Ground-state phase diagram of the Ising model on the garnet lattice

The infinite garnet lattice has sites (0,2,−3), (−1,0,−2), (3,0,−2), (0,−2,−1), (2,−3,0), (−2,−1,0), (2,1,0), (−2,3,0), (0,2,1), (−3,0,2), (1,0,2), (0,−2,3), repeated with periods (4,4,4), (4,−4,4) and (−4,4,4), with metric R² = x² + y² + z². Each site has a spin σ = ±1, and H = Σ J σᵢσⱼ − Σ h σᵢ, counting each pair once, with couplings labelled by symmetry class.

class | R² | example | pairs per site
1 | 6 | (2,1,0) to (0,2,1) | 2
2 | 14 | (−2,−1,0) to (0,2,1) | 4
4 | 20 | (−2,−1,0) to (2,1,0), ends share no class-1 neighbours | 2

Bound the ground-state energy per site, E₀, for all real J₁, J₂, J₄ and h.

With spatial averages M = ⟨σ⟩ and C = ⟨σᵢσⱼ⟩, the energy per site is E = −hM + 2J₁C₁ + 4J₂C₂ + 2J₄C₄. An inequality that holds in every state of a small cluster can be averaged over all the cluster's symmetry images. That makes it a linear constraint on these moments in any configuration, periodic or not. Below, a, b, c, … are the values on a cluster's sites, in order, and brackets give the classes of their pairs. A star marks the image under reversal of all spins.

On the pair a (−2,−1,0), b (2,1,0) [in class 4], L₁ = ⟨(1−a)(1−b)⟩ = 1 − 2M + C₄ ≥ 0.
On (−2,−1,0), (0,2,1) [in class 2], L₂ = ⟨(1−a)(1−b)⟩ = 1 − 2M + C₂ ≥ 0.
On (2,1,0), (0,2,1) [in class 1], L₃ = ⟨(1−a)(1−b)⟩ = 1 − 2M + C₁ ≥ 0.
On the right triangle a (−2,−1,0), b (2,1,0), c (1,0,2) [bc in class 1; ac in 2; ab in 4], ⟨(a+b−c)²⟩ = 3 − 2C₁ − 2C₂ + 2C₄ ≥ 1, as the sum is odd, so L₄ = 1 − C₁ − C₂ + C₄ ≥ 0.
On the sites of L₄, (a−b+c)² ≥ 1 gives L₅ = 1 − C₁ + C₂ − C₄ ≥ 0.
On (−2,−1,0), (0,2,1), (1,0,2) [bc in 1; ab, ac in 2], (b+c−a)² ≥ 1 gives L₆ = 1 + C₁ − 2C₂ ≥ 0.
On the sites of L₆, (a+b+c)² ≥ 1 gives L₇ = 1 + C₁ + 2C₂ ≥ 0.
On (2,1,0), (0,2,1), (1,0,2) [all pairs in class 1], (a+b+c)² ≥ 1 gives L₈ = 1 + 3C₁ ≥ 0.
On a (−1,0,−2), b (−2,−1,0), c (2,1,0), d (0,2,1), e (1,0,2) [ab, cd, ce, de in 1; ac, ad, bd, be in 2; ae, bc in 4], ⟨(c+d+e−a−b)²⟩ = 5 + 8C₁ − 8C₂ − 4C₄ ≥ 1, so L₉ = 1 + 2C₁ − 2C₂ − C₄ ≥ 0.
On the octahedron a (−1,0,−2), b (0,−2,−1), c (−2,−1,0), d (2,1,0), e (0,2,1), f (1,0,2) [ab, ac, bc, de, df, ef in 1; ad, ae, bd, bf, ce, cf in 2; af, be, cd in 4], ⟨(a+b+c+d+e+f−1)²⟩ = 7 − 12M + 12C₁ + 12C₂ + 6C₄ ≥ 1, so L₁₀ = 1 − 2M + 2C₁ + 2C₂ + C₄ ≥ 0.
On the sites of L₁₀, ⟨(a+b+c+d+e+f−3)²⟩ = 15 − 36M + 12C₁ + 12C₂ + 6C₄ ≥ 1, so L₁₁ = 7 − 18M + 6C₁ + 6C₂ + 3C₄ ≥ 0.

These and their starred images enclose a polytope with 13 vertices, listed here up to reversal. As E is linear, its least value at a vertex bounds E₀ from below.

vertex | k with Lₖ = 0 | M | C₁ | C₂ | C₄ | E
I | 1, 2, 3, 4, 5, 6, 9 | 1 | 1 | 1 | 1 | 2J₁ + 4J₂ + 2J₄ − h
II | 1, 2, 3, 11 | 2/3 | 1/3 | 1/3 | 1/3 | (2J₁ + 4J₂ + 2J₄ − 2h)/3
III | 1, 2, 10, 11 | 1/3 | 1/3 | −1/3 | −1/3 | (2J₁ − 4J₂ − 2J₄ − h)/3
IV | 1, 3, 6, 8, 9, 10, 11 | 1/3 | −1/3 | 1/3 | −1/3 | (4J₂ − 2J₁ − 2J₄ − h)/3
V | 2, 3, 5, 7, 8, 9, 10, 11 | 1/3 | −1/3 | −1/3 | 1 | (6J₄ − 2J₁ − 4J₂ − h)/3
VI | 1, 1*, 2, 2*, 4, 5, 7, 10, 10* | 0 | 1 | −1 | −1 | 2J₁ − 4J₂ − 2J₄
VII | 1, 1*, 4, 6, 8, 10, 10* | 0 | −1/3 | 1/3 | −1 | (4J₂ − 2J₁ − 6J₄)/3
VIII | 7, 8, 10, 10* | 0 | −1/3 | −1/3 | 1/3 | (2J₄ − 2J₁ − 4J₂)/3

Periodic structures realize these:
I: σ = +1 everywhere.
II: σ = −1 only where x ≡ 3 mod 4 (12-site cell).
III: σ = −1 only where x + y ≡ 5, 7 mod 8 (12-site cell).
IV: σ = −1 only where 3x + y ≡ 1, 3 mod 8 (12-site cell).
V: σ = −1 only where z ≡ 1 mod 2 (12-site cell).
VI: σ = −1 only at (−1,0,−2), (0,−2,−1), (−2,−1,0), (2,5,0), (5,0,2), (0,2,5), with periods (4,4,4), (4,−4,4), (−4,4,4) (12-site cell).
VII: σ = −1 only at (−1,0,−2), (0,−2,−1), (2,1,0), (−2,3,0), (5,0,2), (0,2,5), with periods (4,4,4), (4,−4,4), (−4,4,4) (12-site cell).
VIII: σ = −1 only at (3,0,−2), (0,−2,−1), (0,2,1), (1,0,2), (0,−2,3), (0,2,5), with periods (4,4,4), (4,−4,4), (−4,4,4) (12-site cell).

As all 13 are realized, the bound is always exact. A realized vertex is a ground state wherever no adjacent vertex (in brackets) is lower, for example:
VI: 8J₂ + 4J₄ ≥ h (I), 8J₂ + 4J₄ + h ≥ 0 (I*), 8J₂ + 4J₄ ≥ 4J₁ + h (III), 8J₂ + 4J₄ + h ≥ 4J₁ (III*), 8J₂ + 12J₄ ≥ 8J₁ + h (V), 8J₂ + 12J₄ + h ≥ 8J₁ (V*), 2J₂ ≥ J₁ (VII), J₂ + J₄ ≥ J₁ (VIII).
VII: 8J₁ + 8J₂ + 12J₄ ≥ 3h (I), 8J₁ + 8J₂ + 12J₄ + 3h ≥ 0 (I*), 4J₄ ≥ h (IV), 4J₄ + h ≥ 0 (IV*), J₁ ≥ 2J₂ (VI), J₄ ≥ J₂ (VIII).
VIII: 4J₄ ≥ h (V), 4J₄ + h ≥ 0 (V*), J₁ ≥ J₂ + J₄ (VI), J₂ ≥ J₄ (VII).

The last table starts from the box in which each moment has its own range, and admits the Lₖ by cluster size. It counts the region's vertices and those that a structure realizes. The searches whose results were kept took 0.02 s, with candidate clusters and inequalities already listed.

inequalities | vertices | realized | relative volume
none | 16 | 2 | 15.2
up to 2 sites | 9 | 3 | 3.80
up to 3 sites | 13 | 8 | 1.31
up to 5 sites | 11 | 8 | 1.13
up to 6 sites | 13 | 13 | 1.00